The order of the levels of a one-electron model of Og

In the continuum in three dimensions, H = −½∇² + V(r) in atomic units, with V(r) = −(1 + 117/(1 + 5.1(e^(1.4r) − 1)))/r. The parameters are round model values. A level's label starts with its number of radial nodes plus ℓ + 1. In what order do the bound levels come, as 118 spin-½ particles fill them, and how short a proof does each step have?

Bounds are rounded outwards (lower ones down, upper ones up), and each staircase's heights away from the curve that it bounds, sometimes with an extra margin. Gaps between levels come from the printed numbers.

At a fixed energy ε, w = √r times the radial function obeys w″ = Qw in the variable ln r, with Q = (ℓ + ½)² + 2r²(V − ε). By Sturm's theorem its zeros count the sector's levels below ε, and raising Q can only remove zeros. So a staircase above Q can prove that one level is below ε, and a staircase below Q that the next is above. The table lists consecutive levels from a validated integration, leaving out the deepest, with the running number of states. It then gives the gap to the next level, between the middles of their intervals and relative to the lower one's binding energy, a separating ε, and the fewest steps found for the two staircases, with at most 60 each and round radii.

level | E between | states | gap | ε | steps
5d | −10.71 and −10.70 | 78 | 68% | −6 | 17 + 14
5f | −3.4131 and −3.4130 | 92 | 2.5% | – | none found
6s | −3.3272 and −3.3271 | 94 | 32% | – | none found
6p | −2.276 and −2.275 | 100 | 72% | −1.1 | 28 + 38
6d | −0.6269 and −0.6268 | 110 | 54% | – | none found
7s | −0.2864 and −0.2863 | 112 | 50% | – | none found
7p | −0.1432 and −0.1431 | 118 | 42% | – | none found
8s | −0.08297 and −0.08296 | 120 | 30% | – | none found
8p | −0.05773 and −0.05772 | 126 | 4.0% | – | none found
7d | −0.05540 and −0.05539 | 136 | – | – | –
In this model the 118 particles close the 7p shell, at least 0.0601 below 8s.

One of these pairs of staircases is written out below. On a step of height ±k², let a be k times its length in ln r. Then y = w′/w becomes k(y + k tanh a)/(k + y tanh a) for +k², and k(y − k tan a)/(k + y tan a) for −k². A finite first step starts w at y = k, and the last step adds a zero if it's entered with y < −k. A wall is an infinitely high step, which starts w at zero or ends the count. Each row gives the radius where a step ends, its height (proved in interval arithmetic), a, the new y and the zeros so far. The proof itself uses unrounded a and y.

For 5d < −6, Q = 6.25 − 2r + 12r² − 2340r/(51e^(1.4r) − 41), and a staircase above Q must give at least three zeros:
r | height | a | y | zeros
0.021 | 6.3 | – | 2.510 | 0
0.031 | 2 | 0.5508 | 1.704 | 0
0.039 | 0.3 | 0.1257 | 1.276 | 0
0.048 | −0.9 | 0.1970 | 0.8565 | 0
0.058 | −2.1 | 0.2742 | 0.3849 | 0
0.07 | −3.3 | 0.3416 | −0.2427 | 0
0.085 | −4.5 | 0.4119 | −1.231 | 0
0.155 | −5.9 | 1.459 | 6.502 | 1
0.2 | −9.9 | 0.8020 | 1.036 | 1
0.46 | −11.3 | 2.800 | 2.506 | 2
0.56 | −9.6 | 0.6095 | 0.2193 | 2
0.65 | −7.7 | 0.4136 | −0.9650 | 2
0.75 | −5.2 | 0.3263 | −2.027 | 2
0.89 | −1.3 | 0.1951 | −3.473 | 2
1.1 | 5.5 | 0.4968 | −7.496 | 2
1.7 | 29.8 | 2.376 | 6.093 | 3
∞ | wall | – | – | 3

For 5f > −6, Q = 12.25 − 2r + 12r² − 2340r/(51e^(1.4r) − 41), and a staircase below Q must give at most one zero:
r | height | a | y | zeros
0.058 | 2.69 | – | 1.640 | 0
0.078 | 0.67 | 0.2425 | 1.243 | 0
0.096 | −0.79 | 0.1846 | 0.8538 | 0
0.115 | −2.06 | 0.2592 | 0.4088 | 0
0.135 | −3.13 | 0.2837 | −0.1002 | 0
0.16 | −4.19 | 0.3478 | −0.8575 | 0
0.195 | −5.23 | 0.4524 | −2.408 | 0
0.46 | −6.46 | 2.181 | 0.5203 | 1
0.54 | −5.32 | 0.3698 | −0.3438 | 1
0.63 | −4.02 | 0.3091 | −1.041 | 1
0.74 | −2.19 | 0.2382 | −1.689 | 1
0.9 | 0.48 | 0.1356 | −2.376 | 1
1.2 | 4.99 | 0.6426 | −2.794 | 1
∞ | 15.05 | – | k ≈ 3.879 | 1